A Delsarte–Yudin test of the tensor product of simplices with 4 and 9 vertices as a ground state of 1/r⁴ on S²³

N = 36 classical particles lie on the unit sphere in ℝ²⁴, and r is the chord between two. The energy E sums 1/r⁴ over all 630 pairs, and E₀ is its minimum. The candidate is the tensor products of unit vectors to the vertices of regular simplices of 4 and 9 points.

Bounds are rounded outwards (lower ones down, upper ones up). Unlike other decimals, differences from a bound (also as percentages) use its printed value, and shares of the slack are rounded so that they add up.

Inner products multiply. Changing a factor contributes −1/3 and −1/8 respectively, in 3 and 8 ways.

With t = x·y = 1 − r²/2, a pair has f(t) = 1/(2 − 2t)². The zonal polynomials of S²³ are P₁ = t, P₂ = (24t² − 1)/23, P₃ = (26t³ − 3t)/23, P₄ = (728t⁴ − 156t² + 3)/575, P₅ = (168t⁵ − 56t³ + 3t)/115, … Decimals are calculated from unrounded values, and then rounded.
t | partners n | f | P₂ | P₃ | P₄ | P₅
−1/3 | 3 | 9/64 | 5/69 | 1/621 | −433/46575 | 31/9315
−1/8 | 8 | 16/81 | −5/184 | 83/5888 | 379/294400 | −1109/471040
1/24 | 24 | 144/529 | −1/24 | −37/6912 | 197/41472 | 349/331776
So E/N = ½ Σ n f = 4.267602. The candidate's structure factors S_k = 1 + Σ n P_k are S₁ = 0, S₂ = 0, S₃ = 91/92, S₄ = 10087/9200, S₅ = 11221/11040, so it's a 2-design. Any configuration's S_k are sums of squares, and for h = Σ c_k P_k,
2E/N = 36c₀ − h(1) + Σ n (f − h) + Σ_(k≥1) c_k S_k.
A bound needs h ≤ f and c₁, c₂, … ≥ 0.

Interpolating f at its own −1/3, −1/3, −1/8, −1/8, 1/24, 1/24 gives Newton coefficients 9/64, 27/128, 43/144, 59/162, 7156/14283, 71072/109503, and h = 0.2864196 + 0.627558 P₁ + 0.9390174 P₂ + (396001/371358) P₃ + 0.8442758 P₄ + (44420/99981) P₅. It proves E₀/N ≥ 3.051, and misses the candidate by (c₃S₃ + c₄S₄ + c₅S₅)/2 ≈ 1.22.

In an ideal 2-design, the 35 partners would have Σt = −1, Σt² = 1/2. Radau quadrature puts them at −1 and the root of 68t + 1, with weights 0.49, 34.51. The divided differences of f at −1, −1/68, −1/68 are
order 0: 1/16, 1156/4761, 1156/4761
order 1: 3485/19044, 157216/328509
order 2: 98549/328509
Newton's products expand as
t + 1 = 1 + P₁
(t + 1)(t + 1/68) = 23/408 + (69/68) P₁ + (23/24) P₂
So h = 179903/685584 + (1547/3174) P₁ + (98549/342792) P₂. The slack f − h = (289/328509)(t + 1)(t + 1/68)²(479 − 341t)/(1 − t)² is nonnegative on [−1, 1). Hence E₀/N ≥ (36c₀ − h(1))/2 = (36 × 179903/685584 − 26339/25392)/2, and
4.2047 ≤ E₀/N ≤ 4.2677.

These bounds differ by 0.0630, which is 7.9% of the 0.798 saved over random positions. Of the slack, 47.3% comes from t = −1/3, 24.6% from t = −1/8 and 28.1% from t = 1/24. The candidate is not a ground state: numerical descent reaches a verified E/N ≤ 4.2307, which is below the candidate's E/N by 0.0369, or 59% of the gap. So 4.2047 ≤ E₀/N ≤ 4.2307.

Lower degrees give 4.13 (degree 1, contacts at −0.029).